Smearing bounds for a quantum plasma of three species

Point charges Z fill space on a rigid background of charge density −3/(4πr_s³), with Coulomb forces, in Hartree units. We bound the ground-state energy per particle, ε, at r_s = 0.02, 0.1, 2 and 10.

Species | Fixed share | Z | Mass | Statistics
A | 0.4 | 3 | 1 | Fermi, four flavours
B | 0.3 | 4 | 3 | Bose
C | 0.3 | 5 | 8 | Fermi, four flavours

Bounds are rounded outwards (lower ones down, upper ones up) unless marked ≈, and each species' trial energy is rounded up. Gaps come from the printed numbers.

Following Lieb and Narnhofer, smear each charge over a radius R, with a share Q(y) of it within yR. By Newton's theorem that lowers the repulsion, and with the self-energies Z²α/R added the electrostatic energy is positive. Here α = (1 + ∫₀¹Q²/y² dy)/2. The background costs ZβR²/(2r_s³) more, with β = ∫₀¹y² dQ. The best R = r_s∛(Zα/β) bounds the potential energy by −cZ^(5/3)/r_s, where c = (3/2)∛(α²β).

(a) The density ∝ (1 − y³)/y has Q = (5/3)y² − (2/3)y⁵, so Q²/y² = (25/9)y² − (20/9)y⁵ + (4/9)y⁸. Then 2α = 1 + 25/27 − 10/27 + 4/81 = 130/81, and β = 5/6 − 10/21 = 5/14. So ∛(α/β) = 1.310 and c ≤ 0.9191.

(b) The density ∝ y(1 + y)(1 − y)² has Q = (105/11)y⁴ − (84/11)y⁵ − (70/11)y⁶ + (60/11)y⁷, so Q²/y² = (11025/121)y⁶ − (17640/121)y⁷ − (7644/121)y⁸ + (24360/121)y⁹ − (5180/121)y¹⁰ − (8400/121)y¹¹ + (3600/121)y¹². Then 2α = 1 + 1575/121 − 2205/121 − 2548/363 + 2436/121 − 5180/1331 − 700/121 + 3600/1573 = 78799/51909, and β = 70/11 − 60/11 − 105/22 + 140/33 = 25/66. So ∛(α/β) = 1.261 and c ≤ 0.9031.

(c) The density ∝ (1 − y²)/y² has Q = (3/2)y − (1/2)y³, so Q²/y² = 9/4 − (3/2)y² + (1/4)y⁴. Then 2α = 1 + 9/4 − 1/2 + 1/20 = 14/5, and β = 1/2 − 3/10 = 1/5. So ∛(α/β) = 1.913 and c ≤ 1.0978.

The uniform ball has α = β = 3/5 and c = 9/10, the best of these. Here ⟨Z^(5/3)⟩ = 0.4 × 6.24025 + 0.3 × 10.0794 + 0.3 × 14.6201 = 9.90595, which one radius for all would raise to ∛(⟨Z²⟩²⟨Z⟩) = ∛(15.9² × 3.9) = 9.95298. Ideal Fermi seas bound the kinetic energy by (0.4 × 0.152518 + 0.3 × 0.0157376)/r_s² ≈ 0.0657285/r_s². From above, fermions take the best of a Fermi sea, a polarized one and a polarized determinant of Gaussians on a bcc lattice while bosons take a Bogoliubov state or a bcc crystal of Gaussians. The species are either mixed but independent, or apart in neutral domains, and the table has each one's energy per particle.

r_s | 0.02 | 0.1 | 2 | 10
ε ≥, uniform balls of one radius | −283.6 | −83.01 | −4.463 | −0.8952
ε ≥, (a) | −291.0 | −84.48 | −4.536 | −0.9098
ε ≥, (b) | −283.0 | −82.89 | −4.457 | −0.8940
ε ≥, (c) | −379.5 | −102.18 | −5.421 | −1.0869
ε ≥, uniform balls with R ∝ ∛Z | −281.5 | −82.59 | −4.442 | −0.8909
A mixed | 304.7 (sea) | −0.06 (sea) | −1.377 (crystal) | −0.3318 (crystal)
B mixed | −108.1 (Bogoliubov) | −30.81 (crystal) | −2.708 (crystal) | −0.5792 (crystal)
C mixed | −218.2 (crystal) | −71.98 (crystal) | −4.502 (crystal) | −0.9271 (crystal)
ε ≤, mixed | 24.0 | −30.86 | −2.713 | −0.5846
A apart | 723.2 (sea) | 10.78 (sea) | −1.876 (crystal) | −0.4769 (crystal)
B apart | −154.7 (Bogoliubov) | −36.67 (crystal) | −3.901 (crystal) | −0.8482 (crystal)
C apart | −234.5 (polarized) | −93.48 (crystal) | −6.129 (crystal) | −1.2709 (crystal)
ε ≤, apart | 172.6 | −34.73 | −3.759 | −0.8264
best gap/(0.9⟨Z^(5/3)⟩/r_s) | 69% | 54% | 15% | 7.2%